The occupation of 5π in cyanogen iodide from density matrices under an energy cap

Cyanogen iodide, ICN, is linear, in the order I–C–N along z. It has I–C = 2.01 Å and C–N = 1.16 Å. Ĥ is the Coulomb Hamiltonian of 10 electrons (28 more are frozen) in 8 orbitals: 9σ² 3π⁴ 4π⁴ of Hartree–Fock (RHF) in def2-TZVP (whose core potential replaces a further 28 electrons, not counted in the labels), and the span of their 3 most occupied MP2 natural virtuals. Its rounded integrals define a finite-basis problem, not the continuum one. Energies are in mEh, with totals counted from E(RHF) = −388.981 Eh. The Fock levels are 9σ −563, 3π −521, 4π −413, 5π 296 and 10σ 703. Percentages are uncertified weights of vectors in excitations i → a of the RHF determinant (only the largest are listed).

ψ is the lowest of 326 ¹A₁ states (in C₂v), and A is the occupation of 5π, the number of electrons in that shell. Operators are projected on these states. Enclose ⟨A⟩ in ψ by semidefinite programs over the 337 elements of the one- and two-electron density matrices, given the electron number N, the spin S and an upper bound U on the energy. Bounds are rounded outwards. Widths are taken from the printed bounds; other table entries, intermediate steps and diagnostics use unrounded values.

The one-electron matrix of A has the rounded eigenvalues 0 (×6), 1 (×2). Filling the unrounded ones from either end with 5 pairs gives A₋ = 0 ≤ A ≤ A₊ = 4. Every state has ⟨O†O⟩ ≥ 0 for O ~ aa (D), a†a† (Q) and a†a (G), and ⟨O†O + OO†⟩ ≥ 0 for aaa (T1) and a†aa (T2). For O ~ a†a that keep its spin and spatial symmetry, the eigenstate ψ also obeys 7 Brillouin equations ⟨[Ĥ, O]⟩ = 0 (B) and, being the lowest, stability, ⟨[O†, [Ĥ, O]]⟩ ≥ 0 (St). So ⟨A⟩ lies between the extremes of A over all density matrices that pass these tests and have ⟨Ĥ⟩ ≤ U; no gap is needed. With U = −97.79, from full CI, verified dual solutions give these intervals, whose widths are in units of 0.120, the distance from RHF's 0 to the uncertified true 0.120:
conditions | largest block | seconds | energy ≥ | ⟨A⟩ | width
D and occupations ≤ 2 | 15 | 0.15 | −4700 | [A₋, A₊] | 33
DQ | 15 | 0.25 | −520 | [0.00, 2.16] | 18
DQG | 22 | 0.49 | −102.0 | [0.07, 0.20] | 1.1
DQG + B | 22 | 0.50 | −102.0 | [0.07, 0.20] | 1.1
DQG + T1 + T2 | 144 | 8.9 | −98.47 | [0.100, 0.147] | 0.39
DQG + T1 + T2 + B | 144 | 9.5 | −98.47 | [0.100, 0.147] | 0.39

B removes under 3% of the DQG width. It cannot raise the energy bound, since the relaxed set is closed under orbital rotations. T1 and T2 take the distance from that bound to U from 4.21 to 0.68, for which a square-root law predicts a width of 0.13×√(0.68/4.21) ≈ 0.052; it is 0.047. Keeping occupations between 0 and 2, DQG + B gives [0.06, 0.24] without D, [0.05, 0.27] without Q and [0.00, 2.16] without G.

On states of this N and S, with the squares O†O sorted by O's spin, the DQG certificates read, with rounded multipliers, A − 0.07 ⪰ 0.00534(U − Ĥ) + squares, whose mean in ψ includes 68% from singlet G, 18% from triplet G and 6.1% from singlet Q; and 0.20 − A ⪰ 0.00898(U − Ĥ) + squares, whose mean in ψ includes 67% from singlet G, 12% from triplet G and 12% from singlet Q. DQG's extreme one-electron density matrices (uncertified) differ most in:
element | of A | at the minimum | in ψ | at the maximum
5π (one orbital) | 1 | 0.039 | 0.060 | 0.097
3π (one orbital) | 0 | 1.972 | 1.957 | 1.930
3π–4π | 0 | 0.016 | 0.025 | 0.042
4π (one orbital) | 0 | 1.990 | 1.985 | 1.974
The minimum has |⟨[Ĥ, O]⟩| = 0.72 for the rotation of 3π into 5π, and a violated doublet T2 condition, led by a†(9σ) a(9σ) a(5π). The maximum has |⟨[Ĥ, O]⟩| = 0.63 for the rotation of 3π into 5π, and a violated doublet T2 condition, led by a†(9σ) a(9σ) a(5π).

Looser caps give these intervals, beside the extremes over genuine states under the same cap:
cap U | all ¹A₁ states (uncertified) | DQG | DQG + B | DQG + B + St
none | – | [A₋, A₊] | [A₋, A₊] | [A₋, 3.52]
0 (RHF) | [0.00, 0.58] | [A₋, 0.62] | [A₋, 0.62] | [A₋, 0.62]
−92.2 (CISD) | [0.06, 0.19] | [0.05, 0.24] | [0.05, 0.24] | [0.05, 0.24]
−97.79 (full CI) | [0.1167, 0.1224] | [0.07, 0.20] | [0.07, 0.20] | [0.07, 0.20]

With no cap, B and St leave 88% of DQG's interval, and B alone 100%.